Sturmian bounds for Li₂He₂H₄¹³⁺ as a piece of the face-centred cubic lattice

Nuclei 1–8, of charges 2, 1, 1, 3, 1, 1, 3, 2, are fixed at (0,0,1), (0,1,0), (0,2,1), (1,0,0), (1,1,1), (1,2,0), (2,1,0) and (2,2,1), in units of 0.5/√2. An electron in ℝ³, at distances r₁, …, r₈ from them, has H = −½Δ − 2/r₁ − 1/r₂ − 1/r₃ − 3/r₄ − 1/r₅ − 1/r₆ − 3/r₇ − 2/r₈ in atomic units. We enclose its ground energy E.

Bounds are rounded outwards (lower ones down, upper ones up), and the ratios Mv/v up for E's lower bound and down for its upper one. Gaps and percentages of −E come from the printed bounds.

The point group Cs makes the sites within {1,8}, {2,6} and {4,7} equivalent. The table gives the distances Rᵢⱼ, the potential of the other charges Zⱼ, and ⟨H⟩ (rounded up) in each nucleus's own 1s orbital. Distances, overlaps and matrices are shown rounded, but used unrounded.
site | to 1 | to 2 | to 3 | to 4 | to 5 | to 6 | to 7 | to 8 | Σ Zⱼ/Rᵢⱼ | 1s energy
1 | 0 | 0.5 | 0.707 | 0.5 | 0.5 | 0.866 | 0.866 | 1 | 18.0 | −16.6
2 | 0.5 | 0 | 0.5 | 0.5 | 0.5 | 0.5 | 0.707 | 0.866 | 22.6 | −11.6
3 | 0.707 | 0.5 | 0 | 0.866 | 0.5 | 0.5 | 0.866 | 0.707 | 18.6 | −11.1
4 | 0.5 | 0.5 | 0.866 | 0 | 0.5 | 0.707 | 0.5 | 0.866 | 18.9 | −21.5
5 | 0.5 | 0.5 | 0.5 | 0.5 | 0 | 0.5 | 0.5 | 0.5 | 26.0 | −12.1
Site 4 gives E ≤ −21.5, and merging all 14 units of charge gives E ≥ −98.

In the inner product of −½Δ + k²/2, k/rᵢ = Σₙ Pᵢₙ/n, where Pᵢₙ projects on the n² Sturmians of shell n about site i (hydrogen orbitals, all with exponent k). So H ≥ −k²/2 exactly when K = Σ ZᵢPᵢₙ/n is at most k (Birman–Schwinger). Past shell N, replacing 1/n by 1/(N+1) raises K and gives a lower bound on E, while replacing it by 0 gives an upper bound. As Σₙ Pᵢₙ = 1, either leaves a finite matrix.

For N = 1, K ≤ 7 + ½Σ ZᵢPᵢ₁, and that sum's nonzero eigenvalues are those of Mᵢⱼ = S(Rᵢⱼ)Zⱼ, with the overlap S(R) = (1+kR)e^(−kR). For a positive v, the top one lies between the least and greatest (Mv)ᵢ/vᵢ (Collatz–Wielandt). At k = 8.8, S(0.5) = 0.066, S(0.707) = 0.014, S(0.866) = 0.0042 and S(1) = 0.0015. Here are M, with its columns summed over equivalent sites, and a v:
M | 1,8 | 2,6 | 3 | 4,7 | 5 | v | Mv/v
1 | 2.003 | 0.071 | 0.014 | 0.212 | 0.066 | 1 | 2.366
2 | 0.141 | 1.066 | 0.066 | 0.242 | 0.066 | 1 | 1.582
3 | 0.057 | 0.133 | 1 | 0.025 | 0.066 | 1 | 1.282
4 | 0.141 | 0.081 | 0.004 | 3.199 | 0.066 | 1 | 3.492
5 | 0.265 | 0.133 | 0.066 | 0.398 | 1 | 1 | 1.862
So K ≤ 7 + 3.492/2 ≤ 8.8, and E ≥ −38.72.
For the upper bound, K ≥ Σ ZᵢPᵢ₁. At k = 4.8, S(0.5) = 0.308, S(0.707) = 0.148, S(0.866) = 0.081 and S(1) = 0.048. Here are M, with its columns summed over equivalent sites, and a v:
M | 1,8 | 2,6 | 3 | 4,7 | 5 | v | Mv/v
1 | 2.095 | 0.389 | 0.148 | 1.168 | 0.308 | 4 | 4.987
2 | 0.778 | 1.308 | 0.308 | 1.368 | 0.308 | 4 | 5.020
3 | 0.590 | 0.617 | 1 | 0.484 | 0.308 | 2 | 5.880
4 | 0.778 | 0.456 | 0.081 | 3.925 | 0.308 | 7 | 4.874
5 | 1.234 | 0.617 | 0.308 | 1.851 | 1 | 5 | 5.194
So K reaches 4.874 ≥ 4.8, and E ≤ −11.52.

More shells, with k tuned, give these bounds in interval arithmetic. Only functions invariant under Cs are needed, as the ground state is positive.
N | functions | tail 14/(N+1) | lower | upper | gap/(−E) | time
1 | 5 | 7 | −37.3 | −11.8 | 101% | 20 ms
2 | 23 | 14/3 | −27.2 | −18.9 | 33% | 20 ms
3 | 62 | 7/2 | −25.7 | −23.3 | 9.5% | 20 ms
4 | 130 | 14/5 | −25.35 | −24.71 | 2.5% | 30 ms
6 | 385 | 2 | −25.24 | −25.07 | 0.68% | 0.1 s
8 | 852 | 14/9 | −25.202 | −25.132 | 0.28% | 0.5 s
10 | 1595 | 14/11 | −25.191 | −25.151 | 0.16% | 1.9 s
From N = 6 to 10 the gap falls like N^−2.8. The upper bound passes site 4's −21.5 by N = 3. An uncertified Ritz calculation in 416 Gaussians gives −25.175.

A cut only misprices the weight beyond it. Here, uncertified, are the N = 10 trial state's weights ⟨Pᵢₙ⟩ in percent, the Gaussians' ⟨1/rᵢ⟩ = −∂E/∂Zᵢ, and the same derivative of the N = 2 lower bound.
site | n=1 | 2 | 3 | 4 | 5 | n>5 | ⟨1/rᵢ⟩ | at N=2
1 | 7.5 | 25.2 | 36.9 | 20.9 | 5.3 | 4.2 | 1.78 | 2.20
2 | 11.0 | 36.2 | 37.4 | 10.7 | 2.1 | 2.6 | 2.04 | 2.27
3 | 2.7 | 15.8 | 35.6 | 30.6 | 9.0 | 6.3 | 1.48 | 1.93
4 | 34.5 | 38.5 | 21.2 | 4.1 | 0.8 | 0.9 | 2.83 | 3.69
5 | 25.2 | 47.8 | 22.7 | 1.7 | 1.1 | 1.5 | 2.60 | 2.67
So ⟨−½Δ⟩ ≈ −25.18 + 4×1.78 + 2×2.04 + 1.48 + 6×2.83 + 2.60 ≈ 7.1. Cutting only some sites from 8 shells to 2 drops the lower bound from −25.21 to −25.90 for {1,8} (2.7% of −E), −25.45 for {3} (0.95%), −25.43 for {4,7} (0.87%), −25.38 for {2,6} (0.68%) and −25.24 for {5} (0.12%).

Changing the charge of {2,6}, at N = 8:
charge | E
0.25 | [−22.253, −22.181]
0.5 | [−23.213, −23.141]
0.75 | [−24.196, −24.124]
1 | [−25.202, −25.132]
1.25 | [−26.236, −26.165]
1.5 | [−27.298, −27.229]
E is concave in it, with slope −2⟨1/r₂⟩. So the chords from 1 to 0.25 and 1.5 prove 1.9 ≤ ⟨1/r₂⟩ ≤ 2.17.